17 + 12 + 3 unequal charges on the sphere S² with the logarithmic repulsion −ln r

32 classical particles lie on the unit sphere in ℝ³: 17 of kind A with charge q = 1, 12 of kind B with charge q = 2 and 3 of kind C with charge q = 10. A pair at chord distance r has the energy qq′ times −ln r. Enclose the lowest total energy E₀.

Bounds are rounded outwards (lower ones down, upper ones up). Unless stated otherwise, gaps come from the printed bounds.

With t = x·y = 1 − r²/2, two unit charges have f(t) = −½ ln(2 − 2t). The zonal polynomials of S² are P₁ = t, P₂ = (3t² − 1)/2, P₃ = (5t³ − 3t)/2, P₄ = (35t⁴ − 30t² + 3)/8, … By the addition theorem, Σ_ij z_i z_j P_k(t_ij) ≥ 0 for any weights z.

First take z = q. Then any h = Σ c_k P_k ≤ f with c₁, c₂, … ≥ 0 gives E₀ ≥ [5041c₀ − 365h(1)]/2, as Σq = 71 and Σq² = 365. That is the Delsarte–Yudin problem for M = 5041/365 ≈ 13.811 equal particles. If their low multipoles vanished, a particle's partners would have Σ t^j = M⟨t^j⟩ − 1, with the uniform average ⟨t^j⟩, that is −1, 3.6037, −1, 1.7622, −1, 0.973, … The best h of degree m touches f at the nodes t of their Gauss or Radau rule, with weights w, and proves 182.5 Σ w f. The table uses the unrounded t and w.
m | t (w) | f(t) | lower bound
1 | −0.078 (12.81) | −0.3842 | −899
2 | −1 (3.13), 0.220 (9.68) | −0.6931, −0.2221 | −788.6
3 | −0.627 (6.11), 0.423 (6.7) | −0.5900, −0.07143 | −745.7
4 | −1 (1.27), −0.403 (6.06), 0.496 (5.48) | −0.6931, −0.5160, −0.004003 | −735.8
5 | −0.862 (2.47), −0.279 (5.3), 0.518 (5.04) | −0.6575, −0.4697, 0.01833 | −734.0

A single h touches f at the same t for all pairs, whatever their charges. Instead give pairs of the kinds a and b their own h_ab = c_ab + Σ G_k[a, b] P_k ≤ f. If the matrices G_k are positive semidefinite, each multipole term T_k = ½ Σ_ij q_i q_j G_k[a_i, a_j] P_k(t_ij) is nonnegative, and E is a constant plus Σ_pairs qq′(f − h_ab) + Σ T_k. A certificate of degree 3, checked in interval arithmetic, is
h_AA = −0.24614 + 0.6549 P₁ + 0.266 P₂ + 0.129 P₃
h_AB = −0.24548 + 0.6485 P₁ + 0.2594 P₂ + 0.1179 P₃
h_AC = −0.25317 + 0.5949 P₁ + 0.1971 P₂ + 0.0572 P₃
h_BB = −0.24527 + 0.6422 P₁ + 0.2531 P₂ + 0.1078 P₃
h_BC = −0.25487 + 0.5891 P₁ + 0.1923 P₂ + 0.0523 P₃
h_CC = −0.2736 + 0.5405 P₁ + 0.1462 P₂ + 0.0254 P₃
The G_k pass an exact positivity test, with determinants 2.4×10⁻⁹, 3.4×10⁻⁹, 1.5×10⁻¹⁰. The constant is qq′c_ab for each pair, less ½q² Σ_k G_k[a, a] for each particle:
E₀ ≥ 136 × (−0.24614) + 408 × (−0.24548) + 510 × (−0.25317) + 264 × (−0.24527) + 720 × (−0.25487) + 300 × (−0.2736) − 8.5 × 1.0499 − 24 × 1.0031 − 150 × 0.7121 = −732.89881.

Semidefinite programs give the best certificates. The middle columns are the dual optimum's nearest shell with at least 0.05 partners, as t (partners), and are uncertified.
degree | A around A | A around B | A around C | B around B | B around C | C around C | lower bound | seconds
1 | 0.046 (16) | 0.032 (17) | −0.095 (17) | 0.018 (11) | −0.111 (12) | −0.257 (2) | −894 | 0.09
2 | 0.388 (12.41) | 0.369 (14.01) | 0.186 (11.54) | 0.35 (8.53) | 0.162 (8.35) | −0.065 (2) | −781.0 | 0.1
3 | 0.628 (10.07) | 0.605 (8.47) | 0.348 (8.23) | 0.582 (5.99) | 0.32 (6.65) | 0.033 (1.51) | −732.81 | 0.2
6 | 0.824 (5.9) | 0.794 (3.89) | 0.476 (5.29) | 0.762 (3.17) | 0.432 (5.51) | 0.039 (1.26) | −706.25 | 0.4
10 | 0.895 (3.15) | 0.847 (2.34) | 0.555 (4.43) | 0.796 (2.31) | 0.476 (5.28) | 0.069 (0.38) | −701.547 | 0.8
16 | 0.9 (1.79) | 0.855 (2.62) | 0.562 (6.34) | 0.801 (2.47) | 0.479 (3.27) | 0.072 (0.51) | −701.310 | 1.5
24 | 0.901 (1.67) | 0.855 (2.7) | 0.562 (6.39) | 0.801 (2.13) | 0.479 (4.06) | −0.353 (1.24) | −701.305 | 2.9

The best of 800 numerical descents (point group C1) has its nearest pairs in these ranges (up to four in a row).
pairs | t (partners) | energy of all such pairs
A around A | 0.92 to 0.86 (2.71), 0.77 to 0.49 (3.18), 0.43 to −0.41 (6.59), −0.51 to −0.67 (2.12) | −14.3191
A around B | 0.88 to 0.82 (1.92), 0.67 to 0.37 (3.17), 0.3 to −1 (11.92) | −109.8628
A around C | 0.59 to 0.55 (4.67), 0.47 (0.33), 0.29 to 0.11 (3.67), 0.05 (0.33) | −150.0776
B around B | 0.83 to 0.77 (2.67), 0.55 to 0.28 (2.67), 0.22 (0.17), 0.08 (0.17) | −46.8872
B around C | 0.51 to 0.45 (4), 0.11 (0.33), 0.05 to −0.11 (3), −0.2 (0.33) | −233.5356
C around C | 0.08 (0.67), −0.38 (0.67), −0.86 (0.67) | −146.4899
So −701.305 ≤ E₀ ≤ −701.172. Relative to the correlation energy (the 249.6 saved over random positions), the gap is 13% with a single h of degree 5, and with matrices 77% at degree 1, 32% at 2, 13% at 3, 2.0% at 6, 0.15% at 10, 0.055% at 16 and 0.053% at 24.

From unrounded values, the last gap comes from f − h on AB pairs (14%), f − h on AA pairs (10%), T₁₁ (9%), f − h on BB pairs (8%) and other terms, each no larger (59% in all). In the degree-24 certificate, the top eigenvectors of G₁, G₂, …, times the charges, weight a C 8.72, 6.45, 3.7, 1.09, −0.86, −1.8, −1.68, −0.76 times as much as an A, against the charge ratio 10.